Which operators carry a lower bound: 7 electrons in 5 orbitals of the radical [CH2]ON=C

The radical C₂H₄NO (SMILES [CH2]ON=C, with its heavy atoms numbered from the left). Bond lengths in Å: C1–H6 1.07. We keep 7 electrons in 5 localized ROHF/cc-pVDZ orbitals of the doublet, and freeze the other 24. Filled in the mean field: 1 = sp(O), 2 = σ(C1–H6), 3 = p(O). Half filled: 4 = p(C1). Empty: 5 = σ*(C1–H6).

Let a_p and b_p remove an up and a down electron from orbital p, and E_pq = a_p†a_q + b_p†b_q. Then H = Σ h_pq E_pq + ½ Σ (pq|rs) (E_pq E_rs − δ_qr E_ps) is defined by these rounded integrals, with h_pq = h_qp and (pq|rs) = (qp|rs) = (rs|pq). Any others are set to zero. That can drop small repulsion integrals, apart from their mean field, which we add to h. With that and the rounding, this H is only a model of the active space. Energies are in millihartree.
h11 = −3859, h22 = −3028, h33 = −3502, h44 = −2582, h55 = −2084, h12 = −42, h15 = 37, h25 = −269, h34 = 165
(11|11) = 903, (11|22) = 278, (11|33) = 675, (11|44) = 339, (11|55) = 276, (22|22) = 713, (22|33) = 303, (22|44) = 468, (22|55) = 648, (33|33) = 696, (33|44) = 382, (33|55) = 303, (44|44) = 516, (44|55) = 456, (55|55) = 645
(13|13) = 78, (14|14) = 13, (15|15) = 3, (23|23) = 4, (24|24) = 44, (25|25) = 152, (34|34) = 61, (35|35) = 3, (45|45) = 26
(11|12) = 10, (11|15) = −27, (11|25) = 36, (11|34) = −124, (22|12) = −14, (22|15) = 6, (22|25) = 13, (22|34) = 59, (33|12) = 7, (33|15) = −13, (33|25) = 51, (33|34) = −106, (44|12) = −3, (44|15) = 2, (44|25) = 99, (44|34) = 52, (55|12) = −12, (55|15) = 8, (55|25) = −3, (55|34) = 56
(12|25) = 3, (12|34) = −3, (13|14) = −30, (13|24) = 4, (13|35) = −2, (13|45) = 3, (14|24) = −5, (14|45) = −3, (15|25) = −4, (15|34) = 6, (23|24) = 12, (23|35) = 2, (23|45) = 8, (24|35) = 8, (24|45) = 28, (25|34) = 19, (35|45) = 7

E₀ is the lowest energy of this finite-basis H for 7 electrons with total spin 1/2. ⟨H⟩ is linear in the moments γ_pq = ⟨E_pq⟩ and Γ(pq|rs) = ⟨E_pq E_rs⟩ − δ_qr γ_ps, the spin-free one- and two-electron reduced density matrices (RDMs). As H is real, we can take the state to be real, with γ_pq = γ_qp and Γ(pq|rs) = Γ(rs|pq) = Γ(qp|sr). Minimizing ⟨H⟩ over all values of the moments that meet a chosen set of necessary conditions is a semidefinite program, and gives a lower bound (the variational 2-RDM method, or bootstrap).

Our operators are the excitations E_pq, the triplet excitations M_pq = √6 b_p†a_q, the singlet pairs S_pq = b_q a_p + b_p a_q, the triplet pairs T_pq = √6 a_q a_p, the hole pairs S† and T†, and c_p = √2 a_p and c†. The square roots only clear fractions. Averaging a state over all directions of its spin leaves γ and Γ unchanged, so we always do so, for trial states too. Then γ and Γ determine the averages of our operators' products. Normal ordering gives
⟨E_pq†E_rs⟩ = δ_pr γ_qs + Γ(qp|rs)
⟨M_pq†M_rs⟩ = 3δ_pr γ_qs − Γ(qp|rs) − 2Γ(qs|rp)
⟨S_pq†S_rs⟩ = Γ(pr|qs) + Γ(ps|qr)
⟨T_pq†T_rs⟩ = Γ(pr|qs) − Γ(ps|qr)
For holes, add 2δ_pq w_rs + 2δ_rs w_pq − δ_ps w_rq − δ_rq w_ps to each Γ(pq|rs), where w = δ − γ.

The N-representability conditions that we impose are:
- Sum rules, two for the number of electrons and one for the total spin: R = Σ γ_pp − 7, R_pq = Σ_r Γ(pq|rr) − 6γ_pq and V = Σ Γ(pq|qp) + 12 are zero.
- Box bounds: 0 ≤ γ_pp ≤ 2, 0 ≤ Γ(pp|qq) ≤ 4, and any other γ is within ±1 and Γ within ±2.
- ⟨A†A⟩ ≥ 0 for each single operator A above.
- The square O†O has ⟨O†O⟩ ≥ 0 for every real combination O of the operators in a chosen basis, so that their moment matrix ⟨A†B⟩ is positive semidefinite. It has a block for each type of operator, and the constant 1 counts as type E. Complete blocks give the P (S, T), Q (S†, T†) and G (E, M) conditions.

This H is small enough to diagonalize, so we do that first. To make a trial state, we take the main kets of the exact lowest state, and optimize and round their amplitudes. This trial state, which we don't normalize, gives an upper bound. In its kets, pq creates the singlet pair a_p†b_q† + a_q†b_p†, pp creates a_p†b_p†, and a lone p creates a_p†.
ψ = 200|11 22 33 4⟩ − 17|11 33 55 4⟩ + 8|11 33 45 2⟩ + 3|11 25 33 4⟩ − |11 23 44 5⟩ + |11 25 44 3⟩ − |12 33 55 4⟩
Its energy is U ≈ −13942.800, and its correlation energy, counted from its first ket, is 14.8. The orbitals hold 2.00, 1.98, 2.00, 1.00 and 0.02 electrons. By the gap we mean U minus the lower bound, and by a gain or loss a rise or fall of the lower bound. We also use E₀ to judge our progress and decide when to stop.

We start with all 111 operators in the basis. The bound is then −13943.919, and the gap is 1.119. Adding the T1 and T2 conditions as well, ⟨O†O + OO†⟩ ≥ 0 for every cubic O, would leave 0.142. The question is which of our operators the bound needs, if we let the gap grow to a limit of about 3.3. Choices are made before rounding, and ties or very near ties are broken arbitrarily. Gains, losses and computed bounds follow from the rounded gaps, so a very small gain or loss shows as zero. Moments, matrix entries, weights and other diagnostics are each rounded from unrounded values, so they can disagree in the last digits, or show as zero when small. Numbers are computed in floating point unless they are called proved. Proved bounds are rounded outwards, and the windows between them come from the printed numbers, as do percentages. By the minimizer we mean the optimal moments, taken near their analytic centre if they aren't unique.

Leaving aside the smallest blocks:
block | operators | gap without it | gap with no other block
E | 26 | 2.344 | 23.92
M | 25 | 3.36 | 49.9
S | 15 | 1.773 | 1885
S† | 15 | 7.81 | 1356
T | 10 | 1.119 | 4659
T† | 10 | 1.207 | 4225

The dual solution is a certificate: it writes ⟨H⟩ as the bound plus nonnegative terms, such as weighted squares. A term's slack is its value in ψ, so the slacks add up to the gap and show where the bound, or ψ, falls short. In a tight certificate, an operator's square can therefore have a large weight only if the operator nearly annihilates ψ. A certificate's split into squares isn't unique, so squares that we quote in different places can come from different splits.

These are some of the certificate's main squares:
weight | operator | slack
254 | M25 − 0.17 M15 − 0.1 M33 − 0.09 M52 + … | 0.08
237 | E15 + 0.52 E25 + 0.44 E34 + 0.95 + … | 0.08
156 | S34† + 0.15 S15† + 0.14 S22† − 0.13 S12† + … | 0.01
76 | E32 − 0.67 E35 + 0.63 E45 + 0.5 E14 + … | 0.18
46 | E22 + 0.94 E55 + 0.71 E12 − 0.96 + … | 0.01
42 | S23† + 0.93 S24† − 0.37 S35† + 0.09 S45† | 0.25
42 | M55 − 0.54 M22 + 0.43 M11 − 0.42 M34 + … | 0.28
6.5 | S44 + 0.96 S55 − 0.93 S25 + 0.08 S22 + … | 0.01
To see why M25 and M52 go together, note that M25|11 33 55 4⟩ = −M52|11 22 33 4⟩. These kets have amplitudes −17 and 200 in ψ, so they cancel in M25 − 0.085 M52. Its square averages to 0.0050 in ψ, against 0.048 for M25 alone.
Since E15 puts an electron into the nearly full sp(O), it nearly annihilates ψ, and its square averages to about 0 there.
Since S34† puts an electron into the nearly full p(O), it nearly annihilates ψ, and its square averages to about 0 there.

Losses from leaving out sum rules instead: the R_pp → 0.043; the other R_pq → 0.000; the spin rules → 0.002; all but R → 0.067.

We first remove the whole of blocks T, c and c†, which leaves a gap of 1.119. We then try removing each operator in turn, and drop E11, E13, E23, E31, E41, E44, E51, E53, M11, M12, M13, M14, M23, M31, M41, M53, S11, S12, S13, S14, S15, S23, S24, S25, S33, S34, S35, S45 and T12†, which add little. That leaves a gap of 1.133. From here we remove one operator at a time. Removing an operator is like adding an infinite ε to its diagonal entry in the moment matrix. As ε grows, the bound falls at the rate Z, the operator's diagonal entry in the certificate's Gram matrix. But Z shrinks as other operators take over, at first over the range r = −Z/(dZ/dε). So Zr is a rough guide to the loss. It is usually too low, and far too low if the others can't take over fully. One extra solve gives Z and r for every operator, from the interior-point solver's Hessian on the central path at a barrier weight of gap/200. The first time, we try every removal by solving again. After that we try the four with the least Zr, five at random, and those that lost least when last tried. We take the one that loses least, and the tables show it with a random sample of the others that we tried.

Next we remove these, with the gap after each: M21 → 1.135; M24 → 1.137; M32 → 1.139; M45 → 1.139; M35 → 1.139; M42 → 1.139; M54 → 1.139; E21 → 1.143; E33 → 1.146.

With 53 operators left, the gap is 1.146. We try 12 removals, and show 8.
operator | Z | r | Zr | loss
E14 | 17 | 0.00037 | 0.006 | 16.00
E52 | 1.0 | 0.40 | 0.40 | 1.016
M51 | 0.0070 | 5.7 | 0.040 | 0.055
S15† | 72 | 0.0014 | 0.10 | 36.0
S35† | 13 | 0.0011 | 0.014 | 0.019
S45† | 0.38 | 0.46 | 0.17 | 0.246
T14† | 205 | 0.00093 | 0.19 | 0.121
T34† | 115 | 0.00012 | 0.014 | 0.053
We remove S35†, which puts a singlet pair into p(O) and σ*(C1–H6).
The new minimizer has Γ(25|33) = −0.011 (−0.018 in ψ; coefficient 102 in ⟨H⟩, counting every term with this moment) and Γ(23|42) = −0.004 (0.001 in ψ; coefficient 24 in ⟨H⟩). For A = S24†, B = S23†, C = S35† and D = S45†,
⟨A†A⟩ = 2 − γ22 − γ44 + Γ(22|44) + Γ(24|42) = 0.00593
⟨A†B⟩ = −γ34 + Γ(22|34) + Γ(23|42) = 0.00104, ⟨B†B⟩ = 2 − γ22 − γ33 + Γ(22|33) + Γ(23|32) = 0.00159
⟨A†C⟩ = Γ(23|45) + Γ(25|43) = 0.00107, ⟨B†C⟩ = −γ25 + Γ(23|35) + Γ(25|33) = 0.00009, ⟨C†C⟩ = 2 − γ33 − γ55 + Γ(33|55) + Γ(35|53) = 0.00066
⟨A†D⟩ = −γ25 + Γ(24|45) + Γ(25|44) = −0.0692, ⟨B†D⟩ = Γ(24|35) + Γ(25|34) = −0.0282, ⟨C†D⟩ = −γ34 + Γ(34|55) + Γ(35|54) = −0.0048, ⟨D†D⟩ = 2 − γ44 − γ55 + Γ(44|55) + Γ(45|54) = 0.992
So O = A + 0.9B − 0.8C + 0.1D has ⟨O†O⟩ = −0.00056, against 0.0071 in ψ.

With 52 operators left, the gap is 1.165. We try 10 removals, and show 6.
operator | Z | r | Zr | loss
E22 | 46 | 0.00061 | 0.028 | 0.033
E34 | 33 | 0.0016 | 0.053 | 0.414
E55 | 42 | 0.00060 | 0.025 | 0.033
M15 | 43 | 0.00058 | 0.025 | 0.870
M52 | 1.8 | 5.8 | 10 | 2.28
T34† | 113 | 0.00013 | 0.015 | 0.061
We remove E55, which counts the electrons in σ*(C1–H6). That makes M25 matter more: its loss rises from 2.21 to 19.91.
The new minimizer has Γ(15|22) = 0.007 (0.000 in ψ; coefficient 12 in ⟨H⟩). For A = E15, B = E22, C = E55 and D = 1,
⟨A†A⟩ = γ55 + Γ(15|51) = 0.00011
⟨A†B⟩ = Γ(15|22) = 0.00744, ⟨B†B⟩ = γ22 + Γ(22|22) = 3.96459
⟨A†C⟩ = Γ(15|55) = 0.00002, ⟨B†C⟩ = Γ(22|55) = 0.00108, ⟨C†C⟩ = γ55 + Γ(55|55) = 0.03501
⟨A†D⟩ = γ15 = 0.00362, ⟨B†D⟩ = γ22 = 1.98284, ⟨C†D⟩ = γ55 = 0.01769, ⟨D†D⟩ = 1
So O = A − 0.96B − 0.9C + 1.92D has ⟨O†O⟩ = −0.00060, against 0.00019 in ψ.

Next we remove these, with the gap after each: the constant → 1.202; E22 → 1.203.

With 49 operators left, the gap is 1.203. We try 13 removals, and show 7.
operator | Z | r | Zr | loss
E14 | 17 | 0.00040 | 0.007 | 16.00
E43 | 0.26 | 0.83 | 0.22 | 0.199
E54 | 0.12 | 0.38 | 0.046 | 0.069
M15 | 46 | 0.00063 | 0.029 | 2.01
S55† | 0.10 | 0.57 | 0.057 | 6.19
T34† | 126 | 0.00011 | 0.014 | 0.045
T45† | 0.032 | 1.5 | 0.048 | 0.086
We remove T34†, which puts a triplet pair into p(O) and p(C1).
The new minimizer has Γ(23|54) = −0.0013 (0.0000 in ψ; coefficient 16 in ⟨H⟩) and Γ(24|53) = 0.0012 (0.0000 in ψ; coefficient 16 in ⟨H⟩). For A = T25† and B = T34†,
⟨A†A⟩ = 6 − 3γ22 − 3γ55 + Γ(22|55) − Γ(25|52) = 0
⟨A†B⟩ = Γ(23|54) − Γ(24|53) = −0.0025, ⟨B†B⟩ = 6 − 3γ33 − 3γ44 + Γ(33|44) − Γ(34|43) = 0
So O = A + B has ⟨O†O⟩ = −0.0050, against 0.0048 in ψ.

With 48 operators left, the gap is 1.248. We try 13 removals, and show 6.
operator | Z | r | Zr | loss
E12 | 40 | 0.0017 | 0.068 | 25.44
E54 | 0.10 | 0.31 | 0.031 | 0.047
S22 | 0.054 | 0.82 | 0.044 | 0.080
T15† | 76 | 0.00073 | 0.055 | 0.101
T24† | 3.6 | 0.014 | 0.050 | 0.153
T45† | 0.037 | 1.5 | 0.056 | 0.100
We remove E54, which moves an electron from p(C1) to σ*(C1–H6).
The new minimizer has Γ(24|42) = −0.995 (−0.990 in ψ; coefficient 44 in ⟨H⟩) and Γ(24|45) = −0.073 (−0.060 in ψ; coefficient 56 in ⟨H⟩). For A = E24, B = E32 and C = E54,
⟨A†A⟩ = γ44 + Γ(24|42) = 0.0055
⟨A†B⟩ = Γ(23|24) = 0.00137, ⟨B†B⟩ = γ22 + Γ(23|32) = 0.0014
⟨A†C⟩ = Γ(24|45) = −0.0730, ⟨B†C⟩ = Γ(23|54) = −0.001, ⟨C†C⟩ = γ44 + Γ(45|54) = 1.00
So O = A − 0.6B + 0.07C has ⟨O†O⟩ = −0.00088, against 0.0069 in ψ.

With 47 operators left, the gap is 1.295. We try 11 removals, and show 6.
operator | Z | r | Zr | loss
E14 | 17 | 0.00044 | 0.007 | 27.99
E24 | 5.5 | 0.0046 | 0.025 | 0.017
E32 | 94 | 0.0016 | 0.15 | 16.07
M33 | 4.6 | 0.0049 | 0.023 | 2.03
M34 | 16 | 0.0054 | 0.086 | 0.354
T24† | 3.6 | 0.015 | 0.054 | 0.148
We remove E24, which moves an electron from p(C1) to σ(C1–H6).
The new minimizer has Γ(23|24) = 0.0018 (0.0000 in ψ; coefficient 24 in ⟨H⟩) and Γ(23|45) = −0.0024 (−0.0013 in ψ; coefficient 16 in ⟨H⟩). For A = E32, B = E45, C = E24 and D = E42,
⟨A†A⟩ = γ22 + Γ(23|32) = 0.00126
⟨A†B⟩ = Γ(23|45) = −0.00244, ⟨B†B⟩ = γ55 + Γ(45|54) = 0.0132
⟨A†C⟩ = Γ(23|24) = 0.00178, ⟨B†C⟩ = Γ(24|54) = 0, ⟨C†C⟩ = γ44 + Γ(24|42) = 0.0049
⟨A†D⟩ = Γ(23|42) = −0.0039, ⟨B†D⟩ = γ25 + Γ(24|45) = −0.077, ⟨C†D⟩ = Γ(24|24) = 0.000, ⟨D†D⟩ = γ22 + Γ(24|42) = 0.99
So O = A + 0.4B − 0.3C + 0.03D has ⟨O†O⟩ = −0.00040, against 0.0013 in ψ.

With 46 operators left, the gap is 1.312. We try 12 removals, and show 8.
operator | Z | r | Zr | loss
M33 | 4.0 | 0.0051 | 0.020 | 2.02
M43 | 0.018 | 3.1 | 0.056 | 0.111
M51 | 0.0073 | 6.2 | 0.045 | 0.054
S22 | 0.044 | 0.89 | 0.039 | 0.059
S14† | 156 | 0.00020 | 0.031 | 281.5
S44† | 60 | 0.00047 | 0.028 | 152.1
T14† | 228 | 0.0011 | 0.25 | 98.3
T15† | 74 | 0.00073 | 0.054 | 0.120
We remove M51, which moves an electron from sp(O) to σ*(C1–H6) and flips its spin.
The new minimizer has Γ(24|45) = −0.072 (−0.060 in ψ; coefficient 56 in ⟨H⟩) and Γ(25|25) = −0.172 (−0.168 in ψ; coefficient 152 in ⟨H⟩). For A = M25, B = M52, C = M44 and D = M51,
⟨A†A⟩ = 3γ55 − 2Γ(22|55) − Γ(25|52) = 0.051373
⟨A†B⟩ = −3Γ(25|25) = 0.51639, ⟨B†B⟩ = 3γ22 − 2Γ(22|55) − Γ(25|52) = 5.9460
⟨A†C⟩ = −2Γ(24|45) − Γ(25|44) = 0.14987, ⟨B†C⟩ = −2Γ(24|45) − Γ(25|44) = 0.1499, ⟨C†C⟩ = 3γ44 − 3Γ(44|44) = 2.998
⟨A†D⟩ = −3Γ(15|25) = −0.0447, ⟨B†D⟩ = 3γ12 − 2Γ(12|55) − Γ(15|52) = 0, ⟨C†D⟩ = −2Γ(14|45) − Γ(15|44) = −0.004, ⟨D†D⟩ = 3γ11 − 2Γ(11|55) − Γ(15|51) = 5.95
So O = A − 0.086B − 0.046C + 0.007D has ⟨O†O⟩ = −0.000059, against 0.00040 in ψ.

With 45 operators left, the gap is 1.366. We try 11 removals, and show 7.
operator | Z | r | Zr | loss
E14 | 18 | 0.00051 | 0.009 | 27.99
E25 | 106 | 0.0030 | 0.32 | 0.719
M33 | 4.1 | 0.0050 | 0.021 | 2.47
M43 | 0.018 | 3.1 | 0.056 | 0.107
S22 | 0.044 | 0.88 | 0.039 | 0.060
S13† | 342 | 0.000087 | 0.030 | 282.0
T24† | 5.5 | 0.018 | 0.10 | 0.190
We remove S22, which takes a singlet pair from σ(C1–H6).
The new minimizer has Γ(45|45) = −0.0051 (0.000 in ψ; coefficient 26 in ⟨H⟩), Γ(22|22) = 1.98, Γ(24|24) = 0.000, Γ(25|25) = −0.173, Γ(44|44) = 0.0015 and Γ(55|55) = 0.0178. For O = S44 + 0.9 S55 + 0.1 S22,
⟨O†O⟩ = 2Γ(44|44) + 1.62Γ(55|55) + 0.02Γ(22|22) + 3.6Γ(45|45) + 0.4Γ(24|24) + 0.36Γ(25|25) = 0.0030 + 0.0288 + 0.0396 − 0.0184 + 0.0000 − 0.0623 = −0.0093, against 0.0029 in ψ.

With 44 operators left, the gap is 1.426. We try 12 removals, and show 8.
operator | Z | r | Zr | loss
E14 | 17 | 0.00058 | 0.010 | 27.99
E35 | 26 | 0.0015 | 0.039 | 12.06
M33 | 4.0 | 0.0054 | 0.022 | 2.50
S11† | 268 | 0.00053 | 0.14 | 316
S12† | 61 | 0.0017 | 0.10 | 137.8
S24† | 52 | 0.015 | 0.78 | 0.652
T15† | 73 | 0.00092 | 0.067 | 0.114
T45† | 0.032 | 1.6 | 0.051 | 0.089
We remove T45†, which puts a triplet pair into p(C1) and σ*(C1–H6).
The new minimizer has Γ(22|34) = 0.0030 (−0.0002 in ψ; coefficient 118 in ⟨H⟩). For A = T23†, B = T24† and C = T45†,
⟨A†A⟩ = 6 − 3γ22 − 3γ33 + Γ(22|33) − Γ(23|32) = 0.0003
⟨A†B⟩ = −3γ34 + Γ(22|34) − Γ(23|42) = 0.0029, ⟨B†B⟩ = 6 − 3γ22 − 3γ44 + Γ(22|44) − Γ(24|42) = 0.030
⟨A†C⟩ = Γ(24|35) − Γ(25|34) = 0.058, ⟨B†C⟩ = 3γ25 + Γ(24|45) − Γ(25|44) = −0.09, ⟨C†C⟩ = 6 − 3γ44 − 3γ55 + Γ(44|55) − Γ(45|54) = 2.97
So O = A − 0.2B − 0.02C has ⟨O†O⟩ = −0.0015, against 0.0011 in ψ.

With 43 operators left, the gap is 1.515. We try 19 removals, and show 9.
operator | Z | r | Zr | loss
E43 | 0.43 | 1.5 | 0.65 | 1.033
M22 | 8.9 | 0.0079 | 0.070 | 0.136
M33 | 3.4 | 0.0041 | 0.014 | 12.29
M43 | 0.019 | 3.0 | 0.057 | 0.097
S55 | 2.1 | 0.077 | 0.16 | 1.007
S23† | 39 | 0.0019 | 0.074 | 0.291
S45† | 0.51 | 0.60 | 0.31 | 0.536
T14† | 212 | 0.0015 | 0.32 | 214.0
T25† | 26 | 0.0040 | 0.10 | 0.283
We remove M43, which moves an electron from p(O) to p(C1) and flips its spin.
The new minimizer has Γ(25|25) = −0.174 (−0.168 in ψ; coefficient 152 in ⟨H⟩) and Γ(24|45) = −0.069 (−0.060 in ψ; coefficient 56 in ⟨H⟩). For A = M25, B = M52, C = M44 and D = M43,
⟨A†A⟩ = 3γ55 − 2Γ(22|55) − Γ(25|52) = 0.05202
⟨A†B⟩ = −3Γ(25|25) = 0.5224, ⟨B†B⟩ = 3γ22 − 2Γ(22|55) − Γ(25|52) = 5.945
⟨A†C⟩ = −2Γ(24|45) − Γ(25|44) = 0.1475, ⟨B†C⟩ = −2Γ(24|45) − Γ(25|44) = 0.147, ⟨C†C⟩ = 3γ44 − 3Γ(44|44) = 3.00
⟨A†D⟩ = −2Γ(24|35) − Γ(25|34) = 0.0466, ⟨B†D⟩ = −2Γ(23|45) − Γ(25|43) = 0.00, ⟨C†D⟩ = 3γ34 − 3Γ(34|44) = 0.00, ⟨D†D⟩ = 3γ33 − 2Γ(33|44) − Γ(34|43) = 3.00
So O = A − 0.09B − 0.045C − 0.02D has ⟨O†O⟩ = −0.00053, against 0.0013 in ψ.

With 42 operators left, the gap is 1.612. We try 13 removals, and show 7.
operator | Z | r | Zr | loss
E14 | 13 | 0.00082 | 0.011 | 28.00
E34 | 28 | 0.0023 | 0.064 | 0.386
M22 | 12 | 0.0070 | 0.084 | 0.147
M25 | 218 | 0.042 | 9.2 | 26.66
S12† | 53 | 0.0017 | 0.090 | 143.7
S13† | 353 | 0.00014 | 0.049 | 470
S14† | 153 | 0.00027 | 0.041 | 470
We remove M22, which flips the spin in σ(C1–H6).

With 41 operators left, the gap is 1.759. We try 11 removals, and show 6.
operator | Z | r | Zr | loss
E14 | 14 | 0.00076 | 0.011 | 28.00
E35 | 15 | 0.00081 | 0.012 | 12.03
T23† | 68 | 0.0015 | 0.10 | 0.258
T24† | 2.9 | 0.020 | 0.058 | 0.344
T25† | 28 | 0.0036 | 0.10 | 0.276
T35† | 23 | 0.0022 | 0.051 | 9.92
We remove T23†, which puts a triplet pair into σ(C1–H6) and p(O).

With 40 operators left, the gap is 2.017. We try 16 removals, and show 8.
operator | Z | r | Zr | loss
E32 | 120 | 0.0057 | 0.68 | 34.3
E45 | 66 | 0.022 | 1.5 | 1.03
S23† | 12 | 0.0014 | 0.017 | 16.80
S45† | 0.59 | 0.66 | 0.39 | 0.633
T13† | 241 | 0.00024 | 0.058 | 353
T15† | 62 | 0.0011 | 0.068 | 0.253
T25† | 31 | 0.0023 | 0.071 | 0.253
T35† | 19 | 0.0019 | 0.036 | 10.71
We remove T15†, which puts a triplet pair into sp(O) and σ*(C1–H6).

Next we remove T25†, which leaves a gap of 2.270.

With 38 operators left, the gap is 2.270. We try 13 removals, and show 7.
operator | Z | r | Zr | loss
E14 | 10 | 0.0012 | 0.012 | 28.0
S44 | 13 | 0.016 | 0.21 | 1.01
S55 | 2.5 | 0.077 | 0.19 | 1.01
S15† | 85 | 0.0028 | 0.24 | 161.5
S22† | 32 | 0.011 | 0.35 | 306
S23† | 14 | 0.0016 | 0.022 | 16.69
S45† | 0.62 | 0.67 | 0.42 | 0.679
We remove S45†, which puts a singlet pair into p(C1) and σ*(C1–H6). That makes M44 matter more: its loss rises from 1.92 to 17.90.

Every removal that we try now would take the gap past our limit, so we stop. A check of all the removals shows that the cheapest, of E45, would raise it to 3.83. We end with these 37 operators, for which the bound is −13945.749 and the gap is 2.949:
Block E: E12, E14, E15, E25, E32, E34, E35, E42, E43, E45, E52
Block M: M15, M25, M33, M34, M44, M52, M55
Block S: S44, S55
Block S†: all but S35† and S45†
Block T†: T13†, T14†, T24†, T35†

Losses don't add. Two operators that can stand in for each other lose more together than the sum, and two that need each other lose less. We try a random 40 of the 430 pairs that share an orbital or a block. These are the three that lose most relative to the sum, the two that lose least, and three more at random:
A | B | without A | without B | without both
E14 | E52 | 28.0 | 5.59 | 33.6
E42 | E45 | 1.35 | 0.88 | 23.42
E42 | M44 | 1.35 | 17.90 | 124.4
M33 | S13† | 150.6 | 624 | 797
M33 | S34† | 150.6 | 289.6 | 902
S44 | S55 | 0.95 | 0.95 | 0.95
S13† | T14† | 624 | 405 | 689
S14† | S44† | 697 | 231.0 | 972

For a proof in whole numbers, we take the conditions that we chose, and leave out operators or split blocks wherever that loses little. We then search for whole numbers near their sum-of-squares certificate for 20⟨H⟩, by lattice reduction and simulated annealing, having found nothing good enough for 10⟨H⟩. Each Gram matrix Z below is given by its lower triangle. It is positive semidefinite, since in Gaussian elimination every pivot is positive, and so Σ Z_AB ⟨A†B⟩ ≥ 0.

E15: 4273
E25: −220 3012
E34: −900 1264 937
E12: 1052 196 −140 382
E52: −66 319 155 10 35
E43: 120 151 46 42 15 12
Pivots: 4273, 3001, 253, 101, 0.11, 0.14

E32: 2811
E35: 1544 2345
E45: 1601 132 1312
E14: −80 −60 −28 292
E42: 176 12 144 0 16
Pivots: 2811, 1497, 27, 286, 0.06

M25: 4093
M15: 520 3337
M55: 628 −24 406
M34: 780 −360 −4 316
M33: 826 123 172 128 229
M52: −365 −12 −60 −74 −74 33
M44: −229 30 −37 −52 −46 21 14
Pivots: 4093, 3271, 306, 41, 54, 0.04, 0.07

S44: 189
S55: 100 59
Pivots: 189, 6.1

S25†: 5897
S11†: 0 5483
S34†: 160 −300 5373
S33†: 20 390 −1426 5189
S15†: 660 −305 60 −20 2854
S44†: 280 65 −116 282 −16 2076
S22†: −756 0 120 20 −68 220 566
S12†: 50 30 80 0 −1052 −50 −210 558
S55†: −64 15 70 15 9 30 53 −25 6
Pivots: 5897, 5483, 5352, 4792, 2763, 2046, 432, 65, 0.006

S13†: 9821
S14†: −2098 4058
S24†: −51 −150 1829
S23†: 0 80 64 31
Pivots: 9821, 3610, 1822, 27

T13†: 7426
T14†: −1498 3150
T35†: 206 −660 657
T24†: −51 −50 119 25
Pivots: 7426, 2848, 517, 1.1

Single squares, with |O|² = O†O: 4030|T34†|² + 838|T25†|² + 1822|T23†|² + 2790|T15†|²
Sum rules: −6452 R − 1466 R11 + 280 R12 + 140 R15 + 6468 R22 + 3544 R25 − 2261 R33 + 2232 R34 + 1038 R44 + 8008 R55 − 470 V
Subtract the averages of all these from 20⟨H⟩. For example, these coefficients of 20⟨H⟩ split as follows:
γ25: −10760 = 5480 (E) − 360 (M) + 5384 (S†) − 21264 (sum rules)
Γ(13|31): 1560 = 9821 (S†) − 7426 (T†) − 940 (sum rules) + 105 (remainder)
Γ(14|41): 260 = 292 (E) + 4058 (S†) − 3150 (T†) − 940 (sum rules)
Γ(23|32): 80 = 2811 (E) + 31 (S†) − 1822 (single squares) − 940 (sum rules)
Γ(24|42): 880 = 16 (E) + 1829 (S†) − 25 (T†) − 940 (sum rules)
Γ(24|45): 1120 = 288 (E) + 832 (M)
Γ(25|25): 3040 = 638 (E) + 2190 (M) + 212 (S†)
Γ(25|33): 2040 = −1504 (M) + 3544 (sum rules)
Γ(34|43): 1220 = 949 (E) − 132 (M) + 5373 (S†) − 4030 (single squares) − 940 (sum rules)
The remainder is −278074 − 203γ11 − 9γ22 − 67γ33 − 20Γ(11|33) + 8Γ(11|55) + 105Γ(13|31) − 2Γ(15|33) + Γ(22|55) + 104Γ(44|44), which by the box bounds is at least −278926.
So E₀ ≥ −278926/20. The computed bound was −13945.749, so this shorter proof gives up 0.551.

With the trial state, we have proved −13946.30 ≤ E₀ ≤ −13942.79, a window of 3.51, or 24% of ψ's correlation energy. Our earlier diagonalization gave E₀ ≈ −13942.94, so the lower bound is off by 3.36 and the upper by 0.15.